Closed-form bounds for a C₂₄H₁₈ hydrocarbon with four hexagons in the Hubbard model

The molecule is C₂₄H₁₈, with the SMILES C=Cc1ccc(C=Cc2ccccc2)c2ccc3ccccc3c12. Its 24 carbons, numbered in that order, have one π orbital each, and the 27 bonds are 1–2–…–14, 15–16–…–24, 3–24, 6–15, 9–14, 15–24 and 18–23. The Hamiltonian is H = −t Σ hᵢⱼ + U Σ nᵢ↑nᵢ↓, where hᵢⱼ = Σσ (c†ᵢσ cⱼσ + h.c.) hops along a bond. Here t = 1 and U = 1, so energies are in units of t.

We bracket E₀, the lowest energy of this finite lattice model with 24 π electrons, from the bond graph and its spectrum. Working figures are rounded, while bounds come from interval arithmetic.

Bounds are rounded outwards (lower ones down, upper ones up), and working figures to the nearest. Gaps and percentages come from the printed bounds, and a percentage after “at least” is rounded down.

The graph is bipartite, with the 12 atoms 1, 3, 5, 7, 9, 11, 13, 15, 17, 19, 21 and 23 on one sublattice and 12 on the other, so by Lieb's theorem the ground state has spin 0. Its adjacency matrix A has no zero eigenvalues, and the eigenvalues are ±x, where y = x² solves y¹² − 27y¹¹ + 314y¹⁰ − … + 100 = 0. So x = 2.50062, 2.16544, 2.03868, 1.74062, 1.52465, 1.30380, 1.25478, 1 (twice), 0.82300, 0.67377 and 0.37627. Dropping the repulsion gives E₀ ≥ −2Σx ≥ −32.804.

Langer and Mattis's bound splits H − 6 by spin, into two copies of Tσ + 0.25Σsᵢ(nᵢσ − ½), where Tσ is one spin's hopping and sᵢ = 2nᵢ,−σ − 1 = ±1 is conserved. With s the diagonal matrix of those signs, each is at least −½tr√(A² + 0.0625 − 0.25(As + sA)). Changing sign on one sublattice reverses only the last term, so by concavity it can be dropped:
E₀ ≥ 6 − tr√(A² + 0.0625) ≈ 6 − 2(2.51309 + 2.17982 + 2.05395 + 1.75848 + 1.54501 + 1.32755 + 1.27944 + 2×1.03078 + 0.86013 + 0.71866 + 0.45175) = −27.49888, and the certified bound is E₀ ≥ −27.499.

Counting closed walks avoids the eigenvalues. From tr A² = 54, Jensen's inequality gives E₀ ≥ 6 − 24√(9/4 + 0.0625) ≥ −30.497. The graph has 27 bonds, 37 two-bond paths, 52 three-bond paths, seven three-armed stars and four 6-cycles, so tr A⁴ = 2×27 + 4×37 = 202 and tr A⁶ = 2×27 + 12×37 + 6×52 + 12×7 + 12×4 = 942. The Gauss rule with these moments of y = x² has nodes at the roots of 483y² − 2925y + 2516, 1.03813 and 5.01777, with weights 16.69159 and 7.30841. It can only overestimate √(y + 0.0625), whose fourth derivative is negative, so E₀ ≥ −27.985, which recovers 84% of the 2.998 that Jensen lost.

From above, the free determinant has double occupancy 1/4 on each atom, so E₀ ≤ 6 − 2Σx ≤ −26.803.

The free determinant Φ can also be mixed with Σ(nᵢ↑ − ½)(nᵢ↓ − ½)Φ. Φ's bond orders pᵢⱼ = (sign A)ᵢⱼ run from 0.430 on 2–3 to 0.895 on 1–2. Before rounding, they have Σp⁴ = 4.547 over all pairs and Σp³ = 6.661 over bonds. By Wick's theorem the new state has norm² v = (24 + 2×4.547)/16 = 2.068, and lies (32.803 + 2×6.661)/(4v) = 5.576 above Φ. This two-state mixture has about −26.803 + 2.788 − √(2.788² + v), and gives E₀ ≤ −27.152.

With the two-state mixture, −27.499 ≤ E₀ ≤ −27.152, a gap of 1.3% of that state's binding energy from separate atoms. A matrix-product state of bond dimension 200 reaches −27.202, so at least 14% of that gap is on the upper side. Redoing the closed-form constructions at other U gives:

U | E₀ ≥ | ≤ free determinant | ≤ two-state mixture | gap to the best of these
0.25 | −31.349 | −31.303 | −31.326 | 0.073%
0.5 | −29.982 | −29.803 | −29.894 | 0.29%
2 | −23.397 | −20.803 | −22.021 | 6.2%
3 | −20.192 | −14.803 | −17.152 | 18%
4 | −17.651 | −8.803 | −12.408 | 42%